Casimir inequalities for the spin-(3/2, 3/2, ½) Heisenberg twisted AB₂ chain

Each cell n ∈ ℤ has spins aₙ, bₙ and cₙ of lengths 3/2, 3/2 and ½ (ħ = 1), and

H = Σₙ [2 (aₙ·bₙ + cₙ·aₙ₊₁) + aₙ·cₙ + bₙ·aₙ₊₁].

Bound the ground-state energy per cell, e, in exact rationals by adding angular momenta.

Bounds and percentage ranges are rounded outwards (lower ends down, upper ends up), but a fraction's decimal after ≈ is rounded to the nearest. The gap and percentages come from the printed bounds.

Averaged over n, let x = ⟨aₙ·bₙ⟩, y = ⟨cₙ·aₙ₊₁⟩, z = ⟨aₙ·cₙ⟩ and u = ⟨bₙ·aₙ₊₁⟩, so that e = 2x + 2y + z + u. A block here is two groups of spins, with one coupling inside each and one between them. The pairs in a group of total length A add up to [A(A + 1) − Σs(s + 1)]/2, and groups of lengths A ≥ B have a scalar product in [−B(A + 1), AB]. A block's lowest level is a linear inequality on the means, and a linear program combines these.

Single bonds give x ≥ −15/4, y ≥ −5/4, z ≥ −5/4 and u ≥ −15/4, so e ≥ −15/2 − 5/2 − 5/4 − 15/4 = −15.

Blocks of three spins:
- a₂·(c₁ + b₂) ≥ −3/2×(2 + 1), so x + y ≥ −9/2 (the last optimum had −5).
- b₁·(a₁ + a₂) ≥ −3/2×(3 + 1), so x + u ≥ −6 (was −15/2).
- c₁·(a₁ + a₂) ≥ −½×(3 + 1), so y + z ≥ −2 (was −5/2).
Then e = (x + y) + (x + u) + (y + z) ≥ −9/2 − 6 − 2 = −25/2 = −12.5. An optimal point is x = −13/4, y = −5/4, z = −3/4, u = −11/4.

Blocks of four spins:
- a₂·(c₁ + b₂ + c₂) ≥ −3/2×(5/2 + 1), so x + y + z ≥ −21/4.
- a₂·(b₁ + c₁ + b₂) ≥ −3/2×(7/2 + 1), so x + y + u ≥ −27/4 (was −29/4).
Then e = (x + y + z) + (x + y + u) ≥ −21/4 − 27/4 = −12. An optimal point is x = −15/4, y = −3/4, z = −3/4, u = −9/4. Such blocks of five or six gain nothing in x, y, z and u alone.

All two-group blocks of up to six among seven consecutive spins (ordered a₁, b₁, c₁, a₂, …), with 18 unknowns, stay at −12.

From above, take products of blocks in which two groups at full length are coupled to their least total spin. The projection theorem gives the moments, and a bond between blocks has their product. Periods of 1, 2 and 3 cells were searched.
- Single spins, repeated every cell: point a₁ up and b₁, c₁ down. Then x = −9/4, y = −3/4, z = −3/4 and u = −9/4, so e ≤ −9.
- Pairs: nothing lower was found.
- Up to five spins, repeated every two cells: couple b₁ + c₁ + b₂ + c₂ (spin 4) with a₂ to total spin 5/2, pointing down, so that, for example, ⟨b₁·a₂⟩ = −45/16, ⟨c₁·a₂⟩ = −15/16, ⟨bᶻ₁⟩ = −75/56, ⟨cᶻ₁⟩ = −25/56 and ⟨aᶻ₂⟩ = 15/14; point a₁ up. Then x = (−225/112 − 45/16)/2 = −135/56, y = (−15/16 − 75/112)/2 = −45/56, z = (−75/112 − 15/16)/2 = −45/56 and u = (−45/16 − 225/112)/2 = −135/56, so e ≤ −135/14 ≈ −9.6429.

Numerically, locally translation-invariant density matrices on 7 spins certify e ≥ −11.259 (1 s for the best cluster tried), and a matrix-product state of bond dimension 32 certifies e ≤ −11.118 (0.6 s). The gap between the rational bounds −12 and −135/14 is 2.36, about 21% of |e| ≈ 11.118. By the numerical bounds, the rational lower bound's own error is 31 to 38% of that gap.

The matrix-product state has x = −3.0277, y = −1.0105, z = −0.7608 and u = −2.2816 (uncertified). Its excess over −12 is the sum of each inequality's slack times its multiplier:

inequality | slack | multiplier | product
x + y + z ≥ −21/4 | 0.4510 | 1 | 0.4510
x + y + u ≥ −27/4 | 0.4302 | 1 | 0.4302

These products, from the rounded means, add up to 0.8812.

With coupling J on the z and u bonds, e = 2x + 2y + Jz + Ju. Other blocks then matter too:
- a₂·(b₁ + c₁ + b₂ + c₂) ≥ −3/2×(4 + 1), so x + y + z + u ≥ −15/2.
- a₂·(b₁ + c₂) ≥ −3/2×(2 + 1), so z + u ≥ −9/2.

J | optimal x, y, z, u | e ≥
0 to 2 | −15/4, −3/4, −3/4, −9/4 | −9 − 3J
2 to 8 | −9/4, −3/4, −5/4, −13/4 | −6 − (9/2)J